Bounds along a uniform stretch of LiHeH⁴⁺ (isosceles triangle with apex angle 120°)

Two electrons move in the continuum around fixed nuclei: Li and H are each a distance R from He, at an angle of 120°. In atomic units Ĥ = h₁ + h₂ + 1/r₁₂ + 9.7320…/R, with h = −∇²/2 − 3/r_Li − 2/r_He − 1/r_H, and the last term of Ĥ is the Coulomb energy among the centres. The point group is Cs, with Li at (0.60, 0, 0)R, He at (−0.37, −0.24, 0)R and H at (−1.06, 0.48, 0)R. Enclose the lowest singlet and triplet at R = 0.8, 1.25 and 2, and the two-electron levels between those sizes.

Bounds are rounded outwards (lower ones down, upper ones up), with a²L rounded down and the tangents' coefficients up. Gaps come from the printed numbers.

Certified lower bounds on the lowest few levels of h are:

R | 1a′ | 2a′ | 3a′ | 1a″
0.8 | −8.065 | −5.207 | −3.601 | −3.420
1.25 | −6.676 | −4.805 | −3.089 | −2.926
2 | −5.804 | −4.013 | −2.475 | −2.393

The electrons' repulsion is positive, so filling those levels gives a lower bound, called bare. Bazley's bound restores part of the repulsion, by the Cauchy–Schwarz inequality 1/r₁₂ ≥ (Q r₁₂ Q)⁻¹ on a set Q of orbital pairs. Correlated Gaussians give the upper bound. If that lies below Bazley's bound ρ on the next level of the same symmetry (or a later one, if several are treated together), their residual, weighted by the inverse kinetic energy, gives a third lower bound (Temple and Lehmann). The lowest singlet has no node and so is totally symmetric, while for other spins the lower bounds are taken over every symmetry and Gaussians are tried in the likeliest. The leading configurations' weights are uncertified. These first tables omit the Coulomb energy among the centres, and give in brackets the gap to the upper bound as a share of the trial function's mean electron repulsion W.

R | lowest singlet found | W | bare | Bazley | ρ | best enclosure
0.8 | ¹A′ (1a′)² 97% | 1.538 | −16.130 | −14.576 (7.0%) | −11.887 | [−14.4682837, −14.4682366] (0.0031%)
1.25 | ¹A′ (1a′)² 92%, 1a′ 2a′ 6% | 1.347 | −13.352 | −11.904 (8.1%) | −10.43 | [−11.7951681, −11.7951001] (0.0050%)
2 | ¹A′ (1a′)² 92%, 1a′ 2a′ 5% | 1.462 | −11.608 | −10.061 (9.2%) | −9.244 | [−9.9270468, −9.9269881] (0.0040%)

R | lowest triplet found | W | bare | Bazley | ρ | best enclosure
0.8 | ³A′ 1a′ 2a′ 99% | 0.935 | −13.272 | −12.328 (2.3%) | −10.833 | [−12.306972, −12.306816] (0.017%)
1.25 | ³A′ 1a′ 2a′ 99% | 0.740 | −11.481 | −10.734 (2.8%) | −9.121 | [−10.7131354, −10.7130402] (0.013%)
2 | ³A′ 1a′ 2a′ over 99% | 0.512 | −9.817 | −9.297 (2.4%) | −7.832 | [−9.2848025, −9.2847646] (0.0074%)

R | triplet − singlet with Bazley's bounds | with the best
0.8 | [2.1402366, 2.269184] | [2.1612646, 2.1614677]
1.25 | [1.0611001, 1.1909598] | [1.0819647, 1.0821279]
2 | [0.6299881, 0.7762354] | [0.6421856, 0.6422822]

Scaling lengths by R turns R²Ĥ into a kinetic energy plus R times a fixed potential, so for the total energy R²E is concave. At each size a, adding the centres' unrounded energy gives totals L ≤ E ≤ U. Chords of a²L bound R²E from below, and the trial function, of kinetic energy T, gives the tangent a²T + a(U − T)R from above. U is raised by 0.0001, which covers the rounding of T for R ≥ a/2.

a | singlet [L, U] | T | a²L | tangent | halfway to the next size
0.8 | [−2.3033, −2.3030] | 7.6216 | −1.4742 | 4.8779 − 7.9396R | E(1.025) ∈ [−3.69, −3.10]
1.25 | [−4.0096, −4.0093] | 6.7488 | −6.2650 | 10.5450 − 13.4476R | E(1.625) ∈ [−5.02, −4.28]
2 | [−5.0611, −5.0608] | 6.9938 | −20.2444 | 27.9752 − 24.1092R | —

a | triplet [L, U] | T | a²L | tangent | halfway to the next size
0.8 | [−0.1420, −0.1416] | 8.5646 | −0.0909 | 5.4814 − 6.9649R | E(1.025) ∈ [−2.23, −1.60]
1.25 | [−2.9275, −2.9272] | 7.3547 | −4.5743 | 11.4918 − 12.8523R | E(1.625) ∈ [−4.22, −3.55]
2 | [−4.4188, −4.4186] | 6.6237 | −17.6752 | 26.4948 − 22.0846R | —